A particle in a wavy disc with the harmonics 1 and 5

A hard wall follows (0.8ρ cos t, ρ sin t), with ρ = 1 + 0.15 cos t − 0.1 cos 5t. Bound the lowest eigenvalue λ of the continuum −∇² inside.

Bounds, including those on the sums u and v, are rounded outwards (lower ones down, upper ones up). Percentages come from the printed bounds.

The area is 0.813π, so Faber–Krahn gives λ ≥ 7.113. In polar coordinates, these two sums solve −∇²ψ = k²ψ exactly, for k = 2.69 and 2.86:

u = J₀(2.69r) + 0.37 J₁(2.69r) cos θ − 0.3 J₂(2.69r) cos 2θ − 0.39 J₃(2.69r) cos 3θ + 0.75 J₄(2.69r) cos 4θ − 8.1 J₅(2.69r) cos 5θ + 10 J₆(2.69r) cos 6θ
v = J₀(2.86r) + 0.4 J₁(2.86r) cos θ − 0.23 J₂(2.86r) cos 2θ − 0.47 J₃(2.86r) cos 3θ + 0.79 J₄(2.86r) cos 4θ − 5.7 J₅(2.86r) cos 5θ + 6 J₆(2.86r) cos 6θ

Along the part of the wall that symmetry doesn't repeat, with each term rounded to four decimals and left out if that gives zero:

t | r, θ | u on the wall | v on the wall
0° | 0.840, 0.0° | 0.0775 + 0.2023 − 0.1220 − 0.0674 + 0.0392 − 0.1001 + 0.0240 = 0.0535 | 0.0013 + 0.2079 − 0.0992 − 0.0933 + 0.0510 − 0.0930 + 0.0203 = −0.0050
15° | 0.912, 18.5° | −0.0248 + 0.1783 − 0.1052 − 0.0459 + 0.0143 + 0.0066 − 0.0137 = 0.0096 | −0.1006 + 0.1777 − 0.0844 − 0.0630 + 0.0184 + 0.0061 − 0.0115 = −0.0573
30° | 1.039, 35.8° | −0.1834 + 0.1233 − 0.0451 + 0.0318 − 0.0638 + 0.2581 − 0.0640 = 0.0569 | −0.2506 + 0.1133 − 0.0352 + 0.0429 − 0.0813 + 0.2359 − 0.0534 = −0.0284
45° | 1.066, 51.3° | −0.2115 + 0.0895 + 0.0317 + 0.0999 − 0.0778 + 0.0661 + 0.0550 = 0.0529 | −0.2758 + 0.0802 + 0.0246 + 0.1341 − 0.0988 + 0.0603 + 0.0458 = −0.0296
60° | 0.978, 65.2° | −0.1109 + 0.0717 + 0.0899 + 0.0905 − 0.0104 − 0.1641 + 0.0478 = 0.0145 | −0.1836 + 0.0689 + 0.0712 + 0.1231 − 0.0134 − 0.1508 + 0.0401 = −0.0445
75° | 0.931, 77.9° | −0.0503 + 0.0385 + 0.1222 + 0.0502 + 0.0369 − 0.1384 − 0.0127 = 0.0464 | −0.1255 + 0.0380 + 0.0977 + 0.0687 + 0.0476 − 0.1277 − 0.0107 = −0.0119
90° | 1.000, 90.0° | −0.1380 + 0.1406 + 0.0704 − 0.0632 = 0.0098 | −0.2090 + 0.1107 + 0.0901 − 0.0529 = −0.0611
105° | 1.045, 102.1° | −0.1895 − 0.0315 + 0.1309 − 0.0634 + 0.0538 + 0.2299 − 0.0240 = 0.1062 | −0.2561 − 0.0288 + 0.1019 − 0.0854 + 0.0685 + 0.2100 − 0.0200 = −0.0099
120° | 0.930, 114.8° | −0.0493 − 0.0770 + 0.0868 − 0.0815 − 0.0088 + 0.1315 + 0.0363 = 0.0380 | −0.1246 − 0.0761 + 0.0694 − 0.1116 − 0.0114 + 0.1213 + 0.0305 = −0.1025
135° | 0.745, 128.7° | 0.2208 − 0.1332 + 0.0233 − 0.0455 − 0.0233 − 0.0133 + 0.0075 = 0.0363 | 0.1485 − 0.1411 + 0.0193 − 0.0637 − 0.0305 − 0.0124 + 0.0064 = −0.0735
150° | 0.669, 144.2° | 0.3396 − 0.1745 − 0.0290 − 0.0116 − 0.0140 − 0.0348 − 0.0054 = 0.0703 | 0.2734 − 0.1884 − 0.0242 − 0.0163 − 0.0184 − 0.0327 − 0.0046 = −0.0112
165° | 0.718, 161.5° | 0.2637 − 0.2036 − 0.0808 + 0.0261 + 0.0062 − 0.0022 − 0.0035 = 0.0059 | 0.1932 − 0.2172 − 0.0669 + 0.0366 + 0.0081 − 0.0020 − 0.0030 = −0.0512
180° | 0.760, 180.0° | 0.1984 − 0.2122 − 0.1088 + 0.0531 + 0.0276 + 0.0632 + 0.0136 = 0.0349 | 0.1251 − 0.2238 − 0.0897 + 0.0741 + 0.0361 + 0.0590 + 0.0116 = −0.0076

A fine grid with a bound on the second derivative proves u ≥ 0.0052 and v ≤ −0.0050 on the whole wall. As v(0) = 1, a nodal domain of v lies inside, so λ ≤ 2.86² = 8.1796. If u were negative somewhere inside, that nodal domain would have the level 2.69², and so by Faber–Krahn an area of at least 0.7992π. For r ≤ 0.15, |Jₘ(x)| ≤ (x/2)ᵐ/m! gives u ≥ J₀(0.4035) − 0.082 > 0. The remaining area 0.7905π is too small. So u is positive, and by Barta λ ≥ 2.69² = 7.2361. Linear programs for the coefficients, which must leave a margin for the gaps in the grid, give:

highest order | lower | upper | gap/upper | time
0 | 5.0 | 13.0 | 62% | 0.2 s
1 | 5.2 | 10.3 | 50% | 0.4 s
2 | 6.04 | 9.06 | 33% | 0.3 s
4 | 6.17 | 8.81 | 30% | 0.5 s
7 | 7.33 | 8.03 | 8.7% | 0.7 s
11 | 7.50 | 7.87 | 4.7% | 1.0 s
17 | 7.61 | 7.76 | 1.9% | 1.5 s

The best lower bound, 7.61, beats Faber–Krahn by 7.0%.